Quantum free energy of a double well with a promoting mode at T = 1

With ħ and Boltzmann's constant 1, H = (p_x² + p_y²)/2 + V on the whole plane, and V = −4x² + (9/2)y² + (x² − y)² + (1/4)x⁴. Bound F = −T ln Z, where Z = tr e^(−H/T).

Bounds are rounded outwards (lower ones down, upper ones up), and the gaps between them come from the printed numbers, unless stated otherwise.

Expanded, V = (5/4)x⁴ − 2x²y − 4x² + (11/2)y².

Take a Gaussian state centred at (−59/50, 7/25) with covariances [4/25, −1/25; −1/25, 9/50] in position and [13/7, 2/7; 2/7, 12/7] in momentum. By Wick, ⟨x⁴⟩ ≈ 3.35228, ⟨x²y⟩ ≈ 0.52907, ⟨x²⟩ ≈ 1.5524 and ⟨y²⟩ ≈ 0.2584, so ⟨H⟩ ≈ 1.78571 + 4.19035 − 1.05814 − 6.20960 + 1.42120 ≈ 0.12952. The covariances' product has eigenvalues (n + ½)² = (51 − √17)/175, (51 + √17)/175, and those Bose occupations give the entropy S = Σ[(n + 1)ln(n + 1) − n ln n] ≈ 0.32281. Any state has ⟨H⟩ − TS ≥ F (Gibbs–Bogoliubov), so F ≤ −0.1932.

Oscillator states |n,m⟩ of frequencies 37/10 and 33/10 about (6/5, 3/10) have ⟨H⟩ ≈ 0.13696n² + 3.6626n + 3.3167m − 0.047348, whose lowest values are −0.047, 3.269, 3.752, 6.586, 7.069, 7.826. By Peierls's inequality their Boltzmann factors sum to at most Z, so all those with n, m ≤ 17 together give F ≤ −0.1068.

From below, V = (1/4)x² + (9/2)y² − (13/4)y − 233/64 + P with P = (x² − y − 13/8)² + (1/4)(x² − 2)² ≥ 0. Dropping P lowers every level, and leaves a harmonic well with floor −2435/576 at (0, 13/36) and ω² = 1/2, 9. The floor plus Σ T ln(2 sinh(ω/2T)), about −4.22743 − 0.32583 + 1.44893, gives F ≥ −3.1044.

Golden–Thompson, tr e^(A+B) ≤ tr e^A e^B, puts F above its classical value: Z ≤ (T/2π) ∫e^(−V/T). The first factor is 0.159155, and interval arithmetic puts the integral at most 43.086, so F ≥ −1.9254.

Jensen's inequality for paths about their centroid (Feynman–Hibbs) smears V with variance 1/(12T) = 1/12 into (5/4)x⁴ − 2x²y − (27/8)x² + (11/2)y² − (1/6)y + 29/192. The same formula then bounds Z from below, with an integral of at least 14.7212, so F ≤ −0.8514.

Another split, picked for its gap in a larger basis, is V = (7/2)x² + (9/2)y² − 6y − 45/4 + P with P = (x² − y − 3)² + (1/4)(x² − 3)². Now keep P, and let Π project on the harmonic well's states of few quanta. The levels of ΠHΠ bound F from above. Replacing P by the smaller PΠ(ΠPΠ)⁻¹ΠP (Bazley–Fox) bounds it from below, and changes only finitely many harmonic levels, so the rest sum exactly. Gaps are relative to the estimated mean energy above V's minimum, Δ ≈ 3.86.
quanta | states | F ≥ | F ≤ | gap/Δ | time
1 | 3 | −6.216 | 2.065 | 215% | <0.01 s
2 | 6 | −4.045 | 0.800 | 126% | <0.01 s
4 | 15 | −1.307 | −0.646 | 17% | <0.01 s
6 | 28 | −0.988 | −0.942 | 1.2% | <0.01 s
8 | 45 | −0.977 | −0.959 | 0.47% | 0.01 s
12 | 91 | −0.97251 | −0.97192 | 0.015% | 0.03 s
16 | 153 | −0.972398 | −0.972378 | 0.00052% | 0.07 s
22 | 276 | −0.9723937 | −0.9723933 | 1.0×10⁻⁵% | 0.2 s
With 45 states the first levels lie in [−0.240, −0.230], [−0.12, −0.09], [2.01, 2.04], [2.71, 2.79], [3.34, 3.39], [4.18, 4.31]. With the first split, 45 states would leave an unrounded gap of 15% of Δ. That split's harmonic bound beats the first row's lower bound.

These are the bounds on F over a range of temperatures, with each simple method's parameters chosen anew.
T | harmonic: F ≥ | classical: F ≥ | 276 states | Gaussian: F ≤ | Peierls: F ≤ | Hibbs: F ≤
2 | −5.114 | −2.976 | [−2.476, −2.475] | −1.096 | −1.552 | −2.454
1 | −3.105 | −1.926 | [−0.973, −0.972] | −0.193 | −0.106 | −0.851
1/2 | −2.463 | −2.121 | [−0.528, −0.527] | −0.116 | −0.048 | 0.015
1/4 | −2.254 | −2.583 | [−0.354, −0.353] | −0.116 | −0.047 | 1.309